Bounds on ground-state correlations in the Kondo lattice model on the honeycomb lattice at n = 1/3

Spin-½ electrons move on an infinite two-dimensional lattice with sites A and B in each cell. Each site i also has a localized spin ½, labelled i′. Each cell's bonds, with the far end's cell offset in brackets, are A–B, B–A(1,0), B–A(0,1). Each site has three bonds.

  H = −Σ_bonds t T_ij + Σ_sites J_K S_i·S_i′,

with T_ij = Σ_σ (c†_iσ c_jσ + h.c.), n_i = n_i↑ + n_i↓ and S_i the spin at i. Here t = 1 and J_K = −4. There are n = 1/3 electrons per site, or 2/3 per cell, and e is the ground-state energy per site. What can be proved about ⟨S(A00)·S(A00′)⟩ and ⟨T(A00,B00)⟩ and about other local means, in any ground state averaged over the translations and point symmetries of H? Sites are named by position, so B10 is site B of cell (1,0).

Bounds and proved ranges are rounded outwards (lower ends down, upper ends up), and a tiny safety margin can shift even round values. Percentages and ratios come from the printed numbers.

Averaging also over spin rotations changes none of the means bounded here. The state's expectation values (moments) have the given density, and obey four more kinds of constraint. Minimizing and maximizing a mean over all symmetric moments that do so is a semidefinite program, whose dual certifies the range.

Positivity: ⟨O†O⟩ ≥ 0 for every O on one bond, and for all linear combinations of the following. Operators are taken from windows: those of radius 0 to 2, counted in bonds, around the sites A00 B00 hold 2, 6 and 14 sites. The largest supplies c_i; {b_i, S_i′ c_i}. That of radius 1 supplies S_i; {n_i, n_i², S_i S_i′}; c_i c_i; c†_i c_j; c_i c_j; ñ_i c_j; S_i c_j; c†_i c_j c_j; S_i S_j; ñ_i c_l. Here a pair i, j is a bond; l is two bonds from i; ñ_i = n_i − 1; b_iσ = (2n_i,−σ − 1)c_iσ. Adjoints and all spin components are included, and an index may be primed. These involve 684 moments and give e ≥ −1.0872.

Energy: a ground state lies below every trial state. Uncorrelated sites, filled at random so as to minimize just the on-site terms, have energy −1/3. A Fermi sea among frozen local spins (a net spin of 0.55 per site) gives e ≤ −0.9878. Separate strips holding 5/6 of the bonds, in matrix-product states of bond dimension 50, give e ≤ −0.9571. So the moments' energy is held below −0.9878.

Stationarity: ⟨[H, O]⟩ = 0 for every number-conserving O. A search among O of low degree gave twelve independent equations with no new moments, raising the bound to −1.0865.

Stability: the state is a ground state of H − μN for some chemical potential μ, so ⟨O†[H − μN, O]⟩ ≥ 0. This is imposed for linear combinations of one-site operators from the window of radius 1. Since μ is unknown, they have to conserve N. For Hermitian O it is the sum rule ⟨[O, [H, O]]⟩ ≥ 0, and with d_i = n_i↑ n_i↓ and X_ij = Σ_σ (c†_iσ c_jσ + h.c.) n_i,−σ:
  O = n(A00) gives 3⟨T(A00,B00)⟩ ≥ 0;
  O = d(A00) gives 3⟨X(A00,B00)⟩ ≥ 0;
  O = Sᶻ(A00) gives (8/3)⟨S(A00)·S(A00′)⟩ + 0.75⟨T(A00,B00)⟩ ≥ 0.

The table has the proved ranges as constraints are added, and then as some are weakened again.
constraints | ⟨S(A00)·S(A00′)⟩ | ⟨T(A00,B00)⟩ | seconds
single bonds and energy | −0.0031 to 0.0834 | 0.436 to 0.667 | 0.1
positivity and energy | 0.0359 to 0.0834 | 0.436 to 0.563 | 5
+ stationarity | 0.0414 to 0.0834 | 0.436 to 0.549 | 5
+ stability | 0.0471 to 0.0834 | 0.436 to 0.544 | 4
no energy ceiling | −0.0001 to 0.0834 | −0.001 to 0.544 | 4
no energy ceiling and no stability | −0.2501 to 0.0834 | −0.555 to 0.549 | 4
For ⟨S(A00)·S(A00′)⟩, stationarity narrows the range by 12%, and stability then narrows it by 14%. With no ceiling it is 2.3 times as wide, and there stability cuts 75% of the range. For ⟨T(A00,B00)⟩, stationarity narrows the range by 11%, and stability then narrows it by 4.4%. With no ceiling it is 5.0 times as wide, and there stability cuts 51% of the range.

With all constraints, and P_ij = c†_i↑ c†_i↓ c_j↓ c_j↑ + h.c., the proved ranges are these, beside uncertified values.
mean | bonds apart | proved range | best trial state
⟨d(A00)⟩ | 0 | 0.000 to 0.045 | 0.006
⟨T(A00,B00)⟩ | 1 | 0.436 to 0.544 | 0.461
⟨T(A00,A01)⟩ | 2 | 0.094 to 0.400 | 0.184
⟨S(A00)·S(A00′)⟩ | 0 | 0.0471 to 0.0834 | 0.0743
⟨S(A00)·S(B00)⟩ | 1 | −0.062 to 0.028 | 0.003
⟨S(A00′)·S(B00′)⟩ | 1 | −0.409 to 0.250 | 0.202
⟨S(A00)·S(A01)⟩ | 2 | −0.084 to 0.117 | 0.011
⟨S(A00′)·S(A01′)⟩ | 2 | −0.368 to 0.250 | 0.154
⟨n(A00) n(B00)⟩ | 1 | 0.013 to 0.169 | 0.065
⟨n(A00) n(A01)⟩ | 2 | 0.025 to 0.226 | 0.105
⟨P(A00,B00)⟩ | 1 | −0.038 to 0.085 | 0.007

The sign of the spin correlation is ferromagnetic for ⟨S(A00)·S(A00′)⟩, and left open for ⟨S(A00)·S(B00)⟩, ⟨S(A00′)·S(B00′)⟩, ⟨S(A00)·S(A01)⟩ and ⟨S(A00′)·S(A01′)⟩. The energy itself is known to 15% of the 0.6545 gained over the uncorrelated sites: −1.0865 ≤ e ≤ −0.9878.